Intermediate Hamiltonians for a stretched-exponential well

In the continuum in three dimensions, H = −∇² + V(r) (ħ = 1, mass ½), with V(r) = −5e^(−√r). Bound the lowest level E with ℓ = 0 and with ℓ = 1, by splitting off a solvable Coulomb Hamiltonian H₀ and projecting the rest on N functions. Errors, in brackets, are relative to the binding energy.

Bounds are rounded outwards (lower ones down, upper ones up), and the Sturmians' κ and Z in the safe direction. Errors come from the printed numbers.

Write H = H₀ + W with W > 0. By Cauchy–Schwarz, W ≥ Σ|i⟩(B⁻¹)ᵢⱼ⟨j| for any N functions, where Bᵢⱼ = ⟨i|1/W|j⟩. Bazley takes H₀'s lowest eigenstates, so the levels are bounded below by those of an N×N matrix, but capped at the first level of H₀ that is left out. Ritz's upper bound uses ⟨i|W|j⟩ in place of B⁻¹. Integrals and eigenvalues are enclosed in interval arithmetic, and errors are measured from the middle of a validated node count's interval. The tables give that matrix's lowest eigenvalue, the cap, and the resulting bounds.

For ℓ = 0, −0.86857089 < E < −0.86857088, and the next level is between −0.2951 and −0.2950. The base potential −2.8/r leaves W = 2.8/r − 5e^(−√r). H₀'s levels begin −1.96, −0.49 and −49/225, and its first two reduced radial functions are r e^(−7r/5) and (1 − 7r/10)r e^(−7r/10). In the first, ⟨1/W⟩ ≈ 2.128034, whose inverse 0.469917 replaces ⟨W⟩ ≈ 1.98959. For N = 2, with normalized functions, B ≈ [[2.128034, −3.201132], [−3.201132, 29.04788]] and B⁻¹ ≈ [[0.563297, 0.0620764], [0.0620764, 0.0412669]].
N | matrix's lowest | cap | lower | Ritz | lower, next level
1 | −1.4901 | −0.49 | −1.491 (72%) | 0.030 (103%) | −0.490 (66%)
2 | −1.4008 | −49/225 | −1.401 (61%) | −0.709 (18%) | −0.445 (51%)
3 | −1.3747 | −0.1225 | −1.375 (58%) | −0.730 (16%) | −0.445 (51%)
4 | −1.3649 | −0.0784 | −1.365 (57%) | −0.737 (15%) | −0.444 (50%)
6 | −1.3575 | −0.04 | −1.358 (56%) | −0.742 (15%) | −0.444 (50%)

The deeper base −13/r, tuned for N = 6, has the levels −42.25, −169/16 and −169/36. In its lowest state, ⟨1/W⟩ ≈ 0.01900223, whose inverse 52.6254 replaces ⟨W⟩ ≈ 81.3176. For N = 2, with normalized functions, B ≈ [[0.01900223, −0.007606062], [−0.007606062, 0.08285130]] and B⁻¹ ≈ [[54.6330, 5.01551], [5.01551, 12.5303]].
N | matrix's lowest | cap | lower | Ritz | lower, next level
1 | 10.38 | −169/16 | −10.57 (1120%) | 39.1 (4600%) | −10.6 (3490%)
2 | −0.0547 | −169/36 | −4.70 (441%) | 0.61 (170%) | −4.70 (1490%)
3 | −0.8415 | −169/64 | −2.65 (205%) | −0.772 (11%) | −2.65 (798%)
4 | −0.8845 | −1.69 | −1.690 (95%) | −0.858 (1.2%) | −1.69 (473%)
6 | −0.8847 | −169/196 | −0.885 (1.9%) | −0.8588 (1.1%) | −0.863 (192%)
The cap sets the lower bound on E at N = 1, 2, 3 and 4.

Bound Coulomb states are not complete, but the Sturmians Sₙ, which are r e^(−κr) times Laguerre polynomials orthonormal in the weight 1/r, are. With a base −Z/r, they make H₀ + κ² diagonal, with entries 2κ(n + 1) − Z for n = 0, 1, …. Projecting W on Sₙ/r then proves E ≥ −κ² if that diagonal plus B⁻¹ is positive, and no omitted entry is negative. Any Z ≥ 2.8 keeps W positive, and Z is taken about as large as the omitted entries allow. The Ritz column uses its own κ, at which −κ² is its result. For N = 1, κ = 0.933 and Z = 3.73 give the entries −1.864 and 0.002, and B⁻¹ ≈ 1.864013 lifts the first to 0.000013. For N = 2, κ = 0.932 and Z = 5.5 give the entries −3.636, −1.772 and 0.092. Then B ≈ [[0.26896536, −0.039826104], [−0.039826104, 0.30268491]], and the sum [[0.1558258, 0.4989137], [0.4989137, 1.597411]] has determinant 3.0×10⁻⁶.
N | κ | Z | lower | Sturmian Ritz | time
1 | 0.933 | 3.73 | −0.8705 (0.22%) | −0.756 (13%) | 50 ms
2 | 0.932 | 5.5 | −0.868624 (0.0061%) | −0.8673 (0.15%) | 0.1 s
3 | 0.9319732 | 7.4 | −0.8685741 (0.00037%) | −0.868547 (0.0027%) | 0.2 s
From below, one Sturmian beats the best result with six bound states.

For ℓ = 1, −0.398787007 < E < −0.398787006, and the next level is between −0.1369 and −0.1368. With the base −2.8/r, H₀'s levels begin −0.49, −49/225 and −0.1225, and its first two reduced radial functions are r²e^(−7r/10) and (1 − 7r/30)r²e^(−7r/15). In the first, ⟨1/W⟩ ≈ 23.7829, whose inverse 0.0420470 replaces ⟨W⟩ ≈ 0.119038. For N = 2, with normalized functions, B ≈ [[23.78290, −2.719458], [−2.719458, 16.32556]] and B⁻¹ ≈ [[0.0428634, 0.00714005], [0.00714005, 0.0624430]].
N | matrix's lowest | cap | lower | Ritz | lower, next level
1 | −0.4480 | −49/225 | −0.448 (12%) | −0.370 (7.2%) | −0.218 (59%)
2 | −0.4473 | −0.1225 | −0.448 (12%) | −0.378 (5.2%) | −0.156 (14%)
3 | −0.4467 | −0.0784 | −0.447 (12%) | −0.381 (4.5%) | −0.155 (13%)
4 | −0.4463 | −49/900 | −0.447 (12%) | −0.382 (4.2%) | −0.155 (13%)
6 | −0.4459 | −49/1600 | −0.446 (12%) | −0.383 (4.0%) | −0.155 (13%)

The deeper base −10/r, tuned for N = 6, has the levels −6.25, −25/9 and −25/16. In its lowest state, ⟨1/W⟩ ≈ 0.1240509, whose inverse 8.06121 replaces ⟨W⟩ ≈ 10.5691. For N = 2, with normalized functions, B ≈ [[0.1240509, −0.04930754], [−0.04930754, 0.3364358]] and B⁻¹ ≈ [[8.55985, 1.25452], [1.25452, 3.15620]].
N | matrix's lowest | cap | lower | Ritz | lower, next level
1 | 1.811 | −25/9 | −2.78 (597%) | 4.32 (1180%) | −2.78 (1930%)
2 | −0.2390 | −25/16 | −1.57 (294%) | −0.134 (66%) | −1.57 (1050%)
3 | −0.39491 | −1 | −1.000 (151%) | −0.3911 (1.9%) | −1.000 (631%)
4 | −0.398967 | −25/36 | −0.695 (74%) | −0.39859 (0.049%) | −0.695 (408%)
6 | −0.398970 | −25/64 | −0.39897 (0.046%) | −0.39860 (0.047%) | −0.391 (186%)
The cap sets the lower bound on E at N = 1, 2, 3 and 4.

With Sturmians, the entries are 2κ(n + 2) − Z. For N = 1, κ = 0.6344 and Z = 3.8 give the entries −1.2624 and 0.0064, and B⁻¹ ≈ 1.26268 lifts the first to 0.00028. For N = 2, κ = 0.63172 and Z = 5 give the entries −2.47312, −1.20968 and 0.05376. Then B ≈ [[0.4033652, −0.02091684], [−0.02091684, 0.3805503]], and the sum [[0.0131093, 0.136655], [0.136655, 1.42560]] has determinant 0.000014.
N | κ | Z | lower | Sturmian Ritz | time
1 | 0.6344 | 3.8 | −0.4025 (0.93%) | −0.3902 (2.2%) | 70 ms
2 | 0.63172 | 5 | −0.39908 (0.073%) | −0.3946 (1.0%) | 0.2 s
3 | 0.631502 | 6.3 | −0.3987948 (0.0020%) | −0.39833 (0.11%) | 0.3 s
4 | 0.63149617 | 7.5 | −0.39878742 (0.00010%) | −0.398765 (0.0055%) | 0.4 s
From below, three Sturmians beat the best result with six bound states.